How much frustration a ferromagnet on a modulated square lattice survives, J = (−0.25, −0.5, −1, J₄)

Spins 1/2 sit on an infinite square lattice with a periodic pattern of couplings. Its 2D cell has eight sites (A1, A2, B1 to B4, C, D), and B3(0,1) is B3 shifted by (0,1) cells. Each cell's 16 bonds form four symmetry classes:
class 1, J₁ = −0.25: A1–B2, A1–B3(0,1), A2–B1, A2–B4 (making three-site paths)
class 2, J₂ = −0.5: B1–C, B2–C, B3–C, B4–C(−1,0) (making four-arm stars)
class 3, J₃ = −1: B1–D(0,1), B2–D(1,1), B3–D, B4–D (making four-arm stars)
class 4, J₄ > 0: A1–B1, A1–B4(1,1), A2–B2(−1,0), A2–B3 (making three-site paths)
H = Σ J Sᵢ·Sⱼ counts each bond once, with ħ = 1. Bound J₄*, the largest J₄ at which the fully polarized state is a ground state.

Bounds are rounded outwards (lower ones down, upper ones up), and a tiny safety margin can shift even round values. Gaps come from the printed bounds.

Let p₁, p₂, p₃, p₄ average the singlet projector Π = 1/4 − S·S by class. A cell's energy exceeds the polarized state's by p₁ + 2p₂ + 4p₃ − 4J₄p₄. Three spins obey aΠ₁₂ + bΠ₂₃ ≥ Π₁₃/(1/a + 1/b) for a, b > 0, like conductances in series. The path A1–B3(0,1)–D(0,1)–B1 spans a class-4 bond. Sharing each ferromagnetic coupling among that path's symmetry copies gives 1/4 to its one class-1 bond and 1/2 to each of its two class-3 bonds. So J₄* ≥ 1/(4 + 2 × 2) = 1/8.

To test a magnon, tilt the spins by small angles proportional to u = 0, 8, 5, 3, 3, 5, 4, 4 on A1, A2, B1, B2, B3, B4, C, D in every cell. A bond's Π is then proportional to (Δu)², and by class Σ(Δu)² is 4 × 3² = 36, 4 × 1² = 4, 4 × 1² = 4 and 4 × 5² = 100. So J₄* ≤ (0.25 × 36 + 0.5 × 4 + 4)/100 = 3/20 = 0.15.

A search for compact bound states of two, three or four magnons found none that beats one magnon.

Spread the coefficients of p₁ + 2p₂ + 4p₃ − 4J₄p₄ over a cluster to make an operator W, perhaps with added terms whose weights cancel over equivalent places. If W ≥ 0, then summing its symmetry copies shows that no state lies below the polarized one, so J₄* ≥ J₄. Here is one of 12 clusters tried with tuned weights, the best trade-off of bound and simplicity in its size range:
I, B1 with its four neighbours and two further sites: B1, A1, A2, C, D(0,1), B3, B3(0,1)
The table has the best J₄ at which a search by Newton's method certified each, to 0.001, with the number of free weights in brackets.
cluster | sites | equal weights | tuned weights | added pair terms | added four-site terms | gap relative to 0.150 | seconds
I | 7 | 0.124 | 0.149 (4) | 0.149 (6) | none free | 0.67% | 0.2

At J₄ = 0.14, number the sites of I from 1 to 7 and share out these weights evenly:
Π, class 1, total 1: 0.34 over 1–3; 0.66 over 2–7
Π, class 2, total 2: 1.02 over 1–4; 0.98 over 4–6
Π, class 3, total 4: 2 over 1–5; 2 over 5–7
Π, class 4, total −0.56: −0.37 over 1–2; −0.19 over 3–6
Interval Cholesky factorization proves W ≥ 0.011 outside the polarized multiplet, where it vanishes, so J₄* ≥ 0.14. The table's 0.149 comes from a separate certificate at that J₄, with the weights tuned to seven decimals.

The best lower bound is the table's entry for I with tuned weights, whose certificate isn't printed. So 0.149 ≤ J₄* ≤ 0.150. The two sides are only 0.001 apart.